Grand potential of free fermions on a three-dimensional net with coordination 4, 5 and 7 at T = 1/2

The infinite net has sites A, B and C in each cell (r₁,r₂,r₃). The bonds are A–A(0,0,1), A–B, A–C, A–C(0,−1,−1), B–B(0,0,1), B–C(−1,0,0), C–C(0,1,0), C–C(0,0,1) and their translates, where a bare letter means cell 0. Spinless fermions hop with the one-particle matrix h, whose elements are −1 on every bond, at zero chemical potential. With Boltzmann's constant 1, bound W = −T ln 2 − Ω, where Ω is the grand potential per site.

Bounds are rounded outwards (lower ones down, upper ones up), and the gaps between them come from the printed numbers.

Over h's eigenvalues ε, Ω = ⟨ε⟩/2 − T⟨ln 2cosh(ε/2T)⟩. So W is the mean of g(x) = (1/2) ln cosh(√x) over the spectrum of x = h². As a sum of T ln(1 + x/ν²) over Matsubara frequencies ν, g has derivatives of alternating sign. The absolute entries of h map the site weights (3, 2, 4) to (16, 11, 24), at most 6 times as much, so x ≤ 36.

Summing the squares in a row of hᵏ gives the diagonal of h²ᵏ.
At A, h²: 5×1² = 5; h⁴: 5² + 2×3² + 4×2² + 9×1² = 68; h⁶: 2×16² + 2×13² + 10² + 2×6² + 2×5² + 6×4² + 10×3² + 16×1² = 1274; h⁸: 68² + 2×64² + 2×48² + 2×32² + 4×29² + 2×26² + 2×24² + 20² + 2×15² + 8×10² + 2×7² + 12×6² + 12×5² + 12×4² + 2² + 20×1² = 28036.
At B, h²: 4×1² = 4; h⁴: 4² + 4×2² + 8×1² = 40; h⁶: 12² + 10² + 2×9² + 6×4² + 10×3² + 16×1² = 608; h⁸: 40² + 2×38² + 2×29² + 2×26² + 4×24² + 2×16² + 6×10² + 2×7² + 10×6² + 12×5² + 14×4² + 20×1² = 11940.
At C, h²: 7×1² = 7; h⁴: 7² + 4×3² + 6×2² + 11×1² = 120; h⁶: 2×20² + 2×18² + 2×16² + 12² + 4×6² + 2×5² + 8×4² + 14×3² + 16×1² = 2568.

For k = 0, 1, …, the moments mₖ = ⟨xᵏ⟩ begin 1, 16/3, 76, 4450/3, 33572, 2473136/3, 21286306, 1705951228/3. The means of (36 − x)xᵏ begin 92/3, 116, 3758/3, 19828, 1152640/3, 8391326.

A Gauss, Radau or Lobatto rule replaces the spectrum by a few weighted nodes with the same moments up to order K, fixing none, one or both ends of x's range as nodes. The others are the roots of a polynomial that is orthogonal under the weight which vanishes at those ends. The rule integrates a Hermite interpolant of g, whose remainder has one sign, so rules with a node at 0 give lower bounds and the others upper bounds.
K = 1: Lobatto gives (23/27) g(0) + (4/27) g(36), so W ≥ 0.393.
   Gauss gives g(16/3), so W ≤ 0.814.
K = 2: Radau gives (107/171) g(0) + (64/171) g(57/4), so W ≥ 0.576.
   Radau gives 0.9519 g(87/23) + (107/2223) g(36) ≈ 0.6054 + 0.1277, so W ≤ 0.734.
K = 3: Lobatto gives 0.5535 g(0) + 0.4262 g(1879/174) + 0.02029 g(36) ≈ 0 + 0.5529 + 0.0538, so W ≥ 0.606.
   Gauss, from the roots of 214x² − 4851x + 9608, gives 0.8282 g(2.193) + 0.17178 g(20.475) ≈ 0.3471 + 0.3291, so W ≤ 0.677.
K = 4: Radau, from the roots of 4804x² − 149214x + 790187, gives 0.4549 g(0) + 0.45132 g(6.7723) + 0.09374 g(24.29) ≈ 0 + 0.4321 + 0.1985, so W ≥ 0.630.
   Radau, from the roots of 56158x² − 1041186x + 1644467, gives 0.77393 g(1.7433) + 0.21634 g(16.797) + 0.009731 g(36) ≈ 0.2694 + 0.3684 + 0.0258, so W ≤ 0.664.
K = 5: Lobatto, from the roots of x² − 26.99626x + 120.5976, gives 0.4191 g(0) + 0.45460 g(5.6494) + 0.121653 g(21.3468) + 0.004672 g(36) ≈ 0 + 0.38466 + 0.23888 + 0.01240, so W ≥ 0.635.
   Gauss, from the roots of 1078449x³ − 41716694x² + 363714312x − 369040270, gives 0.6747 g(1.166) + 0.2645 g(11.12) + 0.06081 g(26.40) ≈ 0.167 + 0.350 + 0.135, so W ≤ 0.652.

Gaps are relative to the last row's midpoint, W ≈ 0.645, and some odd K are skipped.
K | W ≥ | W ≤ | gap/W
6 | 0.6410 | 0.6492 | 1.3%
7 | 0.6424 | 0.6467 | 0.67%
8 | 0.6437 | 0.6460 | 0.36%
10 | 0.64445 | 0.64508 | 0.098%
12 | 0.64465 | 0.64484 | 0.029%
14 | 0.644709 | 0.644763 | 0.0084%
These rules and 14 exact moments took 0.3 s. The high-temperature series begins 4/3 − 19/6 + 445/27 − 20383/180 ≈ −98.59, with growing terms. At K = 8, knowing only x ≤ 72 gives W ≤ 0.6464, and having no ceiling W ≤ 0.6467, which multiply the gap by 1.2 and 1.3.

The derivatives of ½√x tanh(√x/2T) and of √x alternate too. At K = 14, the first gives the energy −0.85818 ≤ ⟨H − μN⟩ ≤ −0.85771 per site, hence for the entropy s = (⟨H − μN⟩ − Ω)/T, 0.2662 ≤ s ≤ 0.2673. The second gives −0.929 ≤ Ω ≤ −0.901 at T = 0.